Thermal correlation of the spin-½ Kitaev model on the square–octagon lattice at T = 3

The infinite square–octagon lattice has sites A, B, C and D in each cell (x,y). With a bare letter meaning cell 0, the bonds of type 1 are the translates of A–B and C–D; those of type 2 are the translates of A–C and B–D; those of type 3 are the translates of A–D(0,−1) and B–C(−1,0). Each site has Pauli matrices X, Y, Z, and H is the sum of XᵢXⱼ over bonds of type 1, YᵢYⱼ over bonds of type 2 and ZᵢZⱼ over bonds of type 3. Bound ⟨X₁X₂⟩, where spin 1 is on A and spin 2 is on B, in any equilibrium state at temperature T = 3 that has all of H's symmetries.

Bounds are rounded outwards (lower ones down, upper ones up), unless marked "about". Gaps come from the printed numbers.

In equilibrium no local operator a can lower the free energy, which gives the energy–entropy balance ⟨a†[H,a]⟩/T ≥ ⟨a†a⟩ ln(⟨a†a⟩/⟨aa†⟩). The right side is convex, and so at least its tangent (1 + t)⟨a†a⟩ − c⟨aa†⟩ whenever c ≥ eᵗ.

Number the nearby sites 3 = C, 4 = D(0,−1), 5 = D, 6 = C(−1,0). Then [H, X₁] = −2iZ₁Y₃ + 2iY₁Z₄ and [H, Z₁] = −2iY₁X₂ + 2iX₁Y₃, and so on. Symmetry, with complex conjugation, reduces the averages needed below to m₁ = ⟨X₁X₂⟩, m₂ = ⟨Y₁Y₂⟩, m₃ = ⟨Z₁Z₂⟩, m₄ = ⟨Z₁Z₄⟩, m₅ = ⟨X₂X₃⟩ and m₆ = ⟨Z₂Z₄⟩. Each inequality is scaled to whole numbers.

For a lower bound:
a = −iY₂ + X₁Z₂ − iY₁ + Z₁X₂ has ⟨a†a⟩ = 4 − 4m₁ + 4m₂ + 4m₃, ⟨aa†⟩ = 4 + 4m₁ + 4m₂ − 4m₃ and ⟨a†[H,a]⟩ = 8 − 16m₁ + 8m₂ + 8m₃ − 8m₄ − 8m₅ − 8m₆, and with t = 3/2, c = 9/2 gives 8 + 17m₁ + 8m₂ − 19m₃ − 2m₄ − 2m₅ − 2m₆ ≥ 0.
a = −iY₂ + X₁Z₂ + iY₁ − Z₁X₂ has ⟨a†a⟩ = 4 − 4m₁ − 4m₂ − 4m₃, ⟨aa†⟩ = 4 + 4m₁ − 4m₂ + 4m₃ and ⟨a†[H,a]⟩ = 8 − 16m₁ − 8m₂ − 8m₃ − 8m₄ + 8m₅ + 8m₆, and with t = 3/2, c = 9/2 gives 8 + 17m₁ − 8m₂ + 19m₃ − 2m₄ + 2m₅ + 2m₆ ≥ 0.
Added with weights 1, 1, these make 16 + 34m₁ − 4m₄ ≥ 0. As no m exceeds 1 in size, m₁ ≥ −10/17, about −0.588.

For an upper bound:
a = −iY₂ − X₁Z₂ has ⟨a†a⟩ = 2 + 2m₁, ⟨aa†⟩ = 2 − 2m₁ and ⟨a†[H,a]⟩ = −4 − 8m₁ − 4m₄, and with t = 0, c = 1 gives −1 − 5m₁ − m₄ ≥ 0.
As no m exceeds 1 in size, m₁ ≤ 0.

Imposing this for every a on k connected sites, at 12 equally spaced t up to ±1.375, with stationarity and positive density matrices on k + 1 sites, is a semidefinite program. Gaps are relative to the size of a 14-site cluster's uncertified −0.28.
k | shapes of k sites | unknown averages | m₁ ≥ | m₁ ≤ | gap | time
1 | 1 | 5 | −1.000 | 0.006 | 359% | 0.1 s
2 | 2 | 10 | −0.498 | −0.156 | 122% | 0.2 s
3 | 2 | 102 | −0.407 | −0.176 | 83% | 1 s

At k = 3, the range is [−0.708, 0.708] without the balance inequalities, [−0.707, −0.164] with only the negative t, [−0.407, −0.148] with only the positive t, and [−0.407, −0.174] with four t up to ±1.125. Leaving out stationarity changes neither end by as much as 0.001. At other temperatures, with the t spaced to suit, it is [−0.093, −0.072] at T = 12, [−0.199, −0.123] at T = 6, [−0.601, −0.209] at T = 3/2 and [−0.688, −0.235] at T = 3/4.